A wire with four sharp bends

A hard-walled strip of width 1 has mitred corners. Its centre line comes from infinity, turns 75° left at A, runs 3.5, turns 90° right at B, runs 1.5, turns 75° left at C, runs 3, turns 60° left at D, and goes on for ever. Bound the eigenvalues λₙ of −∇² below the continuum's edge π².

Bounds are rounded outwards (lower ones down, upper ones up). Gaps and binding energies come from the printed numbers.

Let the two leads start 1/4 beyond the first and last inner corners. Cut each lead off. A hard wall at the cut raises the levels. A Robin wall with the coefficient κ = √(t − ε), where t is that lead's threshold, can only lower any level that lies below the energy ε. With ε at the edge, finite elements (Lehmann–Goerisch from below, Ritz from above) bracket the count:

lead kept, in widths | Robin levels ≥ | hard levels ≤ | count | time
0 | 8.933, 9.201, 9.532, 10.40 | 8.958, 10.09 | 1 to 3 | 0.4 s
1/2 | 8.945, 9.366, 9.619, 10.36 | 8.955, 9.881 | 1 to 3 | 0.4 s
3/2 | 8.950, 9.483, 9.688, 10.27 | 8.953, 9.626, 9.875 | 2 to 3 | 0.5 s

Putting ε at each level gives the lower bounds below, and trial tails that decay at the rate κ give the upper ones. Binding is the edge minus the upper bound.

n | κ | lower | upper | binding/edge | gap/binding
1 | 0.958 | 8.95116 | 8.95139 | 9.30% | 0.025%
2 | 0.5733 | 9.54054 | 9.54067 | 3.33% | 0.040%
3 | 0.3504 | 9.74660 | 9.74668 | 1.25% | 0.065%

So exactly three levels lie below the edge, and the hard walls miss one. By the same method, a lone bend has its lowest level in [9.7195, 9.7199] at 60°, [9.5159, 9.5166] at 75° and [9.1690, 9.1702] at 90°. So by the upper bounds λ₁ binds 1.31 times as strongly as the sharpest bend alone. The table gives the trial probabilities (uncertified).

n | AB | BC | CD | both ends
1 | 35.4% | 47.7% | 16.3% | 0.6%
2 | 42.2% | 1.8% | 3.9% | 52.1%
3 | 4.2% | 1.7% | 36.5% | 57.6%